# A lower bound that keeps the on-site repulsion, by freezing one spin at a time: the out-of-plane π electrons of C₃⁻ as a chain with spacing 1.35 Å and an angle of 135°

C₃⁻, as a chain with spacing 1.35 Å and an angle of 135°. We keep 3 electrons in 3 atom-centred combinations of ROHF/6-31G orbitals of the doublet, and freeze the other 16. They are 1 = p(C1), 2 = p(C2), 3 = p(C3). Only the Coulomb integrals (pp|qq) are kept, and the mean field of the others is included in h.

H = Σ h_pq E_pq + ½ Σ (pq|rs) (E_pq E_rs − δ_qr E_ps), where E_pq = a†_p↑ a_q↑ + a†_p↓ a_q↓. It is defined by these rounded integrals, in units of 10 millihartree, with h_pq = h_qp and (pq|rs) = (qp|rs) = (rs|pq). Any others are zero.
h11 = −65, h22 = −76, h33 = −65, h12 = −16, h13 = 3, h23 = −16
(11|11) = 58, (11|22) = 33, (11|33) = 20, (22|22) = 63, (22|33) = 33, (33|33) = 58

Proved bounds are rounded outwards, gaps and percentages come from the printed bounds, and a number after “at most” is rounded up. Means, estimates and other approximate numbers below are rounded one at a time, so a list of them can miss its exact total in the last digit, and one that shows as zero may just be small.

The aim is to bound the lowest energy E of 3 electrons from below, by an argument whose matrices have only one row for each orbital. Write n1 = E_11, T12 = E_12 + E_21 and so on, and |A|² = A†A.

## A trial state

For an upper bound use a Gutzwiller state ψ. Start from the determinant with these molecular orbitals, given as unnormalized combinations of orbitals 1 to 3:
two electrons in (1, 1, 1)
one up electron in (1, 0, −1)
Expand it in occupations of the original orbitals, and multiply each term by g_p for every doubly occupied p, with g = (0.5, 1, 0.5).
Summing exactly over its 9 determinants gives, for the occupations and the main hops,
⟨n1⟩ ≈ 1.00, ⟨n2⟩ ≈ 1.00, ⟨n3⟩ ≈ 1.00, ⟨T12⟩ ≈ 1.33, ⟨T23⟩ ≈ 1.33
The one-electron part of H has the mean −248.666 and the repulsion 98.286, both rounded up, so E ≤ −150.38.

## Dropping the fluctuations

Measure the charges from round values near their means, δn = n − (1, 1, 1), and let W = ½ Σ (pp|qq) δn_p δn_q, summed over all p and q. Then
H − W = −175.5 + 17 n1 + 21.5 n2 + 17 n3 − 16 T12 + 3 T13 − 16 T23
Call the matrix of this one-electron operator F. Its eigenvalues, rounded down and checked exactly, are −1.89, 14 and 43.38. The Coulomb matrix (pp|qq) is positive definite, so dropping W and filling the lowest levels gives Onsager's bound, E ≥ −175.5 − 2·1.89 + 14 = −165.28.

That is about 14.90 below the upper bound, and ⟨W⟩ in ψ accounts for 12.29 of it, because hopping keeps the charges fluctuating:
⟨δn1²⟩ ≈ 0.24, ⟨δn2²⟩ ≈ 0.38, ⟨δn3²⟩ ≈ 0.24

## How much on-site repulsion can be kept

The next argument can handle on-site terms ½ u_p δn_p², so take as much of them out of W as leaves the rest a sum of squares. Then Σ u_p c_p² can't exceed Σ (pp|qq) c_p c_q for any charges c that add up to zero. The tightest limits from moving one charge between two orbitals, along with the tightest for each orbital, are
u1 + u2 ≤ 55, u2 + u3 ≤ 55
W is smallest on a pattern of charges near c = (−1, 2, −1), which gives the limit u1 + 4 u2 + u3 ≤ 144.
Each unit of u_p gains about ½ ⟨δn_p²⟩, and the estimates here use unrounded values. Equal values can go up to about 24.0, for an estimated gain of 10.3. By this estimate, it is better to spend where the fluctuation is largest for its coefficient in these limits. Within the limits from every possible c, we maximize a weighted sum of the √(u_p + ū), where ū is the limit for equal values. We try weighting by the fluctuations, and then by how fast each u_p raises the next argument's bound, and keep the u with the higher bound. Tuning numerically gives
u = (37, 16, 37), with an estimated gain of 11.9.
The δn add up to zero, so eliminate δn3 from W′ = W − ½ Σ u_p δn_p² and complete the square in each of the others in turn. The weights are about 1.0 and 0.75, both positive, so W′ ≥ 0, and dropping it leaves a Hubbard model.

## Freezing one spin at a time

Let z_p = n_p − 1 and s_pσ = 2 a†_pσ a_pσ − 1, which is ±1. Then ½ u_p z_p² = Δ_p (1 + s_p↑ s_p↓), with Δ = u/4. Following Langer and Mattis, give half of this interaction to each spin. The up electrons then move in a potential ±Δ_p that the down electrons set:
K↑ = Σ M_pq (a†_p↑ a_q↑ − ½ δ_pq), with M_pq = f_pq + δ_pq Δ_p s_p↓,
and likewise for K↓. Off the diagonal, f = F. On it, f_pp = F_pp − u_p z̄_p − μ − v_p, where z̄ = z − δn is roughly the mean of z, and μ is a chemical potential, which is tuned, and usually puts zero between the filled and empty eigenvalues of f, or near a half-filled one. The terms v_p z_p are held back to cancel ones that the squares will produce, so v is adjusted to match those, both before and after the squares are rounded. Take
Δ = (9.25, 4, 9.25)
z̄ = (0, 0, 0)
μ = 15
v = (−0.2, 0.3, −0.3)
Then f has the diagonal (2.2, 6.2, 2.3). The constant gains tr F + Σ Δ + ½ Σ u z̄² + μ Σ z, and becomes −175.5 + 55.5 + 22.5 = −97.5. So
H ≥ K↑ + K↓ − 97.5 − 0.2 z1 + 0.3 z2 − 0.3 z3

For two vectors χ and φ, let C = Σ χ_p a_p↑ and B = Σ (Mφ)_p a_p↑. The s_p↓ commute with every a_q↑, so B†B + BB† is just |Mφ|², and the terms with six fermion operators cancel between these two squares:
|wC + B|² + |wC† − B†|² = w² |χ|² + |Mφ|² + w ([C†, B] + [B†, C])
If the χ and φ run over dual bases, the commutators add up to 4K↑. Since s² = 1, |Mφ|² = φ·Qφ + 2 Σ Δ_p φ_p (fφ)_p s_p↓, where Q = f² + Δ². So, dividing by 4w and adding the two spins,
K↑ + K↓ ≥ −Σ (w |χ|² + φ·Qφ/w)/2 − Σ r_p z_p, with r_p = Δ_p Σ φ_p (fφ)_p/w,
where the unlabelled sums run over the basis, and each member has its own w > 0. Call the first sum the cost. The lower triangle of Q, rounded, is
1: 355
2: −182, 566
3: 270, −184, 356

## Choosing the basis

The simplest choice makes χ = φ each orbital in turn, with w = √Q_pp. The cost is then about 18.9 + 23.8 + 18.9 = 61.6, which would give about −159.1 if the terms in z still cancelled. That wastes the off-diagonal part of Q. Replacing the basis vector φ⁽ᵏ⁾ by φ⁽ᵏ⁾ − x φ⁽ʲ⁾, and χ⁽ʲ⁾ by χ⁽ʲ⁾ + x χ⁽ᵏ⁾, keeps the bases dual. To second order it is best at x = Q_jk/(w_j (w_j + w_k)), where it gains Q_jk²/(2 w_j w_k (w_j + w_k)). These are the pairs with a Q_jk that is not rounded to zero, or the twelve largest if there are more, worked out from the unrounded Q.

| j, k | x | estimated gain |
| --- | --- | --- |
| 1, 2 | −0.23 | 0.87 |
| 1, 3 | 0.38 | 2.71 |
| 2, 3 | −0.18 | 0.88 |

No basis can bring the cost below the trace of √Q, which is about 56.9. That is reached when Σ w χχᵀ = √Q, so take the χ from completing squares in √Q, which to first order gives the x above. We choose the basis before the last adjustment of v, and so with a Q slightly different from the one shown. The dual vectors φ form a triangular matrix. Round it to one decimal, move entries below its diagonal by 0.1 where that lowers the cost, and drop those that gain almost nothing. The χ are then the exact duals of the φ, and are shown rounded. Each w is near √(φ·Qφ/|χ|²), and each cost (w |χ|² + φ·Qφ/w)/2 is rounded up.

| φ | χ | φ·Qφ | w | cost |
| --- | --- | --- | --- | --- |
| (1, 0, 0) | (1, −0.2, 0.42) | 355.4 | 17 | 20.8 |
| (0.2, 1, 0) | (0, 1, −0.1) | 507.7 | 22 | 22.65 |
| (−0.4, 0.1, 1) | (0, 0, 1) | 180.6 | 13 | 13.45 |

They give r ≈ (−0.26, 0.27, −0.36). Since |z_p| ≤ 1, what is left of Σ (v_p − r_p) z_p is at least −0.15. Hence
E ≥ −97.5 − 20.8 − 22.65 − 13.45 − 0.15 = −154.55
which closes 72% of the gap between Onsager's bound and the upper bound.

## Where the slack is

The lower bound is at most 4.17 below the upper bound. Evaluating each nonnegative part in ψ shows where that slack lies.

| part | slack |
| --- | --- |
| W′, the repulsion that was dropped | 0.43 |
| the squares of the first row | 0.85 |
| the squares of the second row | 0.82 |
| the squares of the third row | 1.91 |
| rounding, and the leftover terms in z | 0.16 |

## Result

So −154.55 ≤ E ≤ −150.38 is proved for this Hamiltonian. The window is 4.17 wide (about 42 millihartree). Diagonalizing in floating point gives E ≈ −150.45, which isn't part of the proof.